The dipole moment μ_y of HSeN from density matrices under an energy cap

HSeN lies in the yz plane, with z pointing from Se to N and H on the +y side. It has Se–H = 1.56 Å, Se–N = 1.66 Å and ∠HSeN = 108°. Ĥ is the Coulomb Hamiltonian of 10 electrons (32 more are frozen) in 8 orbitals: 13a′² 14a′² 15a′² 5a″² 16a′² of Hartree–Fock (RHF) in cc-pVDZ, and the 3 virtual combinations closest to the STO-3G space. Its rounded integrals define a finite-basis problem, not the continuum one. Energies are in mEh, with totals counted from E(RHF) = −2454.709 Eh. The Fock levels are 13a′ −820 (56% on Se), 14a′ −566 (43% on Se), 15a′ −493 (62% on N), 5a″ −435 (79% on Se), 16a′ −385 (64% on N), 6a″ 132 (79% on N), 17a′ 284 (48% on Se) and 18a′ 397 (55% on Se). Percentages are uncertified weights of orbitals on atoms and, below, of vectors in excitations i → a of the RHF determinant (only the largest are listed).

ψ is the lowest of 616 ¹A′ states (in Cs), and A is the dipole moment μ_y, Σqy over all charges q, about the centre of nuclear charge (in D). Operators are projected on these states. Enclose ⟨A⟩ in ψ by semidefinite programs over the 616 elements of the one- and two-electron density matrices, given the electron number N, the spin S and an upper bound U on the energy. Bounds are rounded outwards. Widths are taken from the printed bounds; other table entries, intermediate steps and diagnostics use unrounded values.

The one-electron matrix of A has the rounded eigenvalues −7.18, −2.22, −0.49, 0.11, 0.17, 0.22, 0.95, 2.84, and the frozen electrons add 5.17. Filling the unrounded ones from either end with 5 pairs gives A₋ = −14.1 ≤ A ≤ A₊ = 13.8. Shell by shell, RHF gives 5.167 (frozen electrons) − 2×1.025 (13a′) − 2×1.356 (14a′) + 2×0.715 (15a′) + 2×0.114 (5a″) − 2×0.820 (16a′) ≈ 0.42. Every state has ⟨O†O⟩ ≥ 0 for O ~ aa (D), a†a† (Q) and a†a (G), and ⟨O†O + OO†⟩ ≥ 0 for aaa (T1). For O ~ a†a that keep its spin and spatial symmetry, the eigenstate ψ also obeys 16 Brillouin equations ⟨[Ĥ, O]⟩ = 0 (B) and, being the lowest, stability, ⟨[O†, [Ĥ, O]]⟩ ≥ 0 (St). So ⟨A⟩ lies between the extremes of A over all density matrices that pass these tests and have ⟨Ĥ⟩ ≤ U; no gap is needed. With U = −84.57, from full CI, verified dual solutions give these intervals, whose widths are in units of 0.325, the distance from RHF's 0.423 to the uncertified true 0.098:
conditions | largest block | seconds | energy ≥ | ⟨A⟩ | width
D and occupations ≤ 2 | 24 | 0.91 | −4953 | [−14.1, 13.8] | 86
DQ | 24 | 1.5 | −754 | [−10.4, 7.0] | 54
DQG | 40 | 3.4 | −98 | [−1.4, 1.5] | 8.9
DQG + B | 40 | 3.3 | −98 | [−0.32, 0.43] | 2.3
DQG + T1 | 94 | 12 | −92.8 | [−1.1, 1.2] | 7.1
DQG + T1 + B | 94 | 12 | −92.8 | [−0.24, 0.34] | 1.8

B removes 74% of the DQG width. It cannot raise the energy bound, since the relaxed set is closed under orbital rotations. T1 takes the distance from that bound to U from 13.43 to 8.23, for which a square-root law predicts a width of 2.9×√(8.23/13.43) ≈ 2.3; it is 2.3. Keeping occupations between 0 and 2, DQG + B gives [−0.37, 0.47] without D, [−1.1, 0.8] without Q and [−7.5, 4.0] without G.

On states of this N and S, with the squares O†O sorted by O's spin, the DQG certificates read, with rounded multipliers, A + 1.4 ⪰ 0.0554(U − Ĥ) + squares, whose mean in ψ includes 52% from singlet G, 20% from singlet Q and 16% from triplet G; and 1.5 − A ⪰ 0.0523(U − Ĥ) + squares, whose mean in ψ includes 54% from singlet G, 19% from triplet G and 14% from singlet Q. DQG's extreme one-electron density matrices (uncertified) differ most in:
element | of A | at the minimum | in ψ | at the maximum
16a′–17a′ | 2.33 | −0.271 | −0.118 | 0.020
14a′–17a′ | 2.69 | −0.032 | 0.063 | 0.171
5a″–6a″ | 0.01 | 0.206 | 0.178 | 0.155
17a′ | −3.49 | 0.112 | 0.069 | 0.068
The minimum has |⟨[Ĥ, O]⟩| = 180 for the rotation of 16a′ into 17a′, and a violated doublet T1 condition, led by a(16a′) a(16a′) a(17a′). The maximum has |⟨[Ĥ, O]⟩| = 180 for the rotation of 14a′ into 17a′, and a violated doublet T1 condition, led by a(16a′) a(16a′) a(17a′).

Looser caps give these intervals, beside the extremes over genuine states under the same cap:
cap U | all ¹A′ states (uncertified) | DQG | DQG + B | DQG + B + St
none | – | [−14.1, 13.8] | [−10.4, 8.2] | [−7.2, 5.0]
0 (RHF) | [−3.6, 3.5] | [−3.9, 3.8] | [−1.4, 1.1] | [−1.4, 1.1]
−77.3 (CISD) | [−1.0, 1.1] | [−1.7, 1.8] | [−0.44, 0.51] | [−0.44, 0.51]
−84.57 (full CI) | [0.061, 0.136] | [−1.4, 1.5] | [−0.32, 0.43] | [−0.32, 0.43]

Under the RHF and CISD caps, DQG + B gives a narrower interval than perfect knowledge of which density matrices belong to states would. With no cap, B and St leave 44% of DQG's interval, and B alone 67%. The RHF value, 0.423, is first excluded by DQG + T1 + B, and that proves that correlation in this space lowers ⟨A⟩ by 0.08 to 0.67 D. The sign of ⟨A⟩ is left open.